Delsarte–Yudin bounds for 42 pure states on ℂP² with the flat-topped repulsion exp(−(r/0.7)³)

N = 42 pure states of a system with 3 levels act as classical particles. Unit vectors x and y have the distance r = √(1 − |⟨x,y⟩|²). The energy E sums exp(−(r/0.7)³) over all 861 pairs, and E₀ is its minimum. Particles may coincide.

Bounds are rounded outwards (lower ones down, upper ones up). Gaps and the slack on the trial come from the printed bounds, and shares of the slack are rounded so that they add up.

Write exp(−(r/0.7)³) as f(t), with t = |⟨x,y⟩|². The zonal polynomials of ℂP² are P₁ = (3t − 1)/2, P₂ = (10t² − 8t + 1)/3, P₃ = (35t³ − 45t² + 15t − 1)/4, P₄ = (126t⁴ − 224t³ + 126t² − 24t + 1)/5, P₅ = (462t⁵ − 1050t⁴ + 840t³ − 280t² + 35t − 1)/6, … By the addition theorem, each structure factor S_k = 1 + (1/21) Σ_pairs P_k(t) is a sum of squares. For h = Σ c_k P_k,
E = 882 c₀ − 21 h(1) + Σ_pairs (f − h) + 21 Σ_(k≥1) c_k S_k,
so E₀ ≥ 882 c₀ − 21 h(1) if h ≤ f and c₁, c₂, … ≥ 0. Numerically f = 0.259 + 0.587 P₁ + 0.274 P₂ − 0.0251 P₃ − 0.0593 P₄ − 0.0226 P₅ − 0.00534 P₆ + … The negative P₃ term rules out h = f.

Linear programs find h, and interval arithmetic proves h ≤ f. The dual optimum (uncertified) gives a particle w partners at each contact point t, and its first negative S_k shows the least degree worth trying next.
degree | t (w) with w ≥ 0.01 | f(t) | lower bound | next S_k ≤ −0.002 (k ≤ 20) | seconds
1 | 0.317 (41) | 0.193 | 166.1 | S₂ = −6.3 | 0.04
2 | 0 (0.77), 0.257 (36.7), 1 (3.6) | 0.054, 0.155, 1 | 195.003 | – | 0.03

The best of 300 descents puts the particles on 10 sites, to within r = 0.02: 3 sites holding 5, 6 sites holding 4 and 1 site holding 3. Between sites t runs from 0.024 to 0.428. Its S_k start 0.0051, 0.033, 7.7, 3.9, 3.0, 5.4. Its verified energy gives 195.003 ≤ E₀ ≤ 195.875. Random positions average 222.74, so the correlation energy (the amount that the upper bound saves) is 26.87. Relative to the correlation energy, the gap is 111% at degree 1 and 3.2% at 2.

A short certificate is exactly
h = 0.2448 + 0.531 P₁ + 0.224 P₂,
with h ≤ f proved on 16 subintervals. It has h(1) = 0.9998 against f(1) = 1, so E₀ ≥ 194.917. Its slack on the trial is 0.958. From unrounded values, the S_k supply 22.5% of that, including S₁ (6.0%) and S₂ (16.5%). The table shares out the rest, assigning the trial's pairs to the nearest local minimum of f − h.
t | P₁, P₂ | f | h | pairs | share of slack
0 | −0.5, 0.333 | 0.0542 | 0.0540 | 40 | 5.2%
0.258 | −0.113, −0.133 | 0.1551 | 0.1551 | 752 | 70.8%
1 | 1, 1 | 1.0000 | 0.9998 | 69 | 1.5%

The same h gives E₀ ≥ 0.1224N² − 0.4999N for every N.
N | lower | trial's sites × occupancy | upper
40 | 175.84 | 4×4 + 8×3 | 177.17
41 | 185.25 | 5×4 + 7×3 | 186.64
42 | 194.917 | 3×5 + 6×4 + 1×3 | 195.875
43 | 204.82 | 7×4 + 5×3 | 206.25
44 | 214.97 | 8×4 + 4×3 | 216.44

Must particles come close? If all pairs have r ≥ r₀, h ≤ f is only needed there, and degree 20 gives E ≥ 195.053 for r₀ = 0.02, E ≥ 195.293 for r₀ = 0.05 and E ≥ 196.045 for r₀ = 0.1. The last exceeds the upper bound, so every ground state has a pair with r < 0.1.